Quantum Max Cut on a polyhedron of 8 triangles and 6 quadrilaterals, with weights

On 12 qubits, hᵢⱼ = (1 − SWAPᵢⱼ)/2 projects on a singlet. Bound the top eigenvalue λ of Σ w hᵢⱼ over the 24 edges:
w = 2 on 1–2, 3–12, 4–5, 6–11, 7–8, 9–10
w = 1 on 1–9, 1–10, 2–3, 2–12, 3–4, 3–6, 3–9, 4–12, 5–6, 5–11, 6–7, 6–9, 7–11, 8–9, 8–10, 10–11, 10–12, 11–12

Bounds are rounded outwards (lower ones down, upper ones up). Percentages come from the printed bounds, and the share of λ that the matching achieves is rounded down.

Any state's score bounds λ from below. A maximum cut, {1,4,6,8,9,11,12} | {2,3,5,7,10}, misses 1–9, 2–3, 4–12, 6–9, 6–11, 8–9, 11–12, and scores 22/2 as a product state. Singlets on the matching 1–2, 3–12, 4–5, 6–11, 7–8, 9–10 leave 1/4 on the other edges, and score 12 + 18/4 = 16.5.

From above, a star of d edges has Σh ≤ (d+1)/2, so the positive parts of 2⟨h⟩ − 1 form a fractional matching. Its dual, yᵢ + yⱼ ≥ w with y = 2 on {1,5,8,10} and 1 on {3,6,11,12} (0 elsewhere), gives λ ≤ (30 + 12)/2 = 21.

Squares of Hermitian operators are nonnegative, and expand by h² = h and {hᵢⱼ, hᵢₖ} = (hᵢⱼ + hᵢₖ − hⱼₖ)/2. Images are under the 12 symmetries generated by (3 12)(6 11)(9 10), (1 2)(3 9)(4 8)(5 7)(10 12) and (1 4 7)(2 5 8)(3 6 9)(10 12 11).
  (3 − 2(h₁,₉ + h₁,₁₀ + h₉,₁₀))² = 9 − 6(h₁,₉ + h₁,₁₀ + h₉,₁₀), weight 1, 6 images
  (3 − 2(h₃,₆ + h₃,₉ + h₆,₉))² = 9 − 6(h₃,₆ + h₃,₉ + h₆,₉), weight 1, 2 images
The weighted sum is ≥ 0, with constant 6×9 + 2×9 = 72. Each coefficient of −h should reach 6w:
  1–2, 4–5, 7–8: 0, short by 12 each
  12 edges like 1–9: 6
  3–6, 3–9, 6–9, 10–11, 10–12, 11–12: 6
  3–12, 6–11, 9–10: 2×6 = 12
Since h ≤ 1, λ ≤ (72 + 36)/6 = 18.

Diagonalization certifies 17.06224 ≤ λ ≤ 17.06225. Measured from the lower end, the stars are 23% off and these squares 5.5%. At level k of a hierarchy, a semidefinite program finds the best sum of squares of degree-k polynomials in Paulis or swaps:
  Pauli level 1 (10 moments): λ ≤ 20.5304, 20% off
  swap level 1 (162 moments): λ ≤ 17.1642, 0.60% off
  Pauli level 2 (162 moments, 0.2 s): λ ≤ 17.1029, 0.24% off
  swap level 1 plus products of two edges (973 moments, 3 s): λ ≤ 17.06225, <0.001% off

Uncertified ⟨h⟩ at swap level 1 (in brackets, the top eigenstate), for one edge of each symmetry class: 0.98 (1.00) on 1–2, 0.29 (0.26) on 1–9, 0.43 (0.41) on 3–6, 0.87 (0.91) on 3–12.

Total spin 6 scores 0. For each lower total spin S, the top eigenvalue, and its bound from swap level 1 with ⟨hS²⟩ = S(S+1)⟨h⟩ imposed:
  S = 5, irrep [11,1], dimension 12 − 1 = 11: 4.5; bound 4.635
  S = 4, irrep [10,2], dimension 66 − 12 = 54: 8.162; bound 8.692
  S = 3, irrep [9,3], dimension 220 − 66 = 154: 11.063; bound 12.026
  S = 2, irrep [8,4], dimension 495 − 220 = 275: 13.473; bound 14.612
  S = 1, irrep [7,5], dimension 792 − 495 = 297: 15.603; bound 16.355
  S = 0, irrep [6,6], dimension 924 − 792 = 132: 17.062; bound 17.163
Only S = 0 has a bound reaching λ.

By the printed squares alone, the matching achieves 16.5/18 ≥ 91.6% of λ.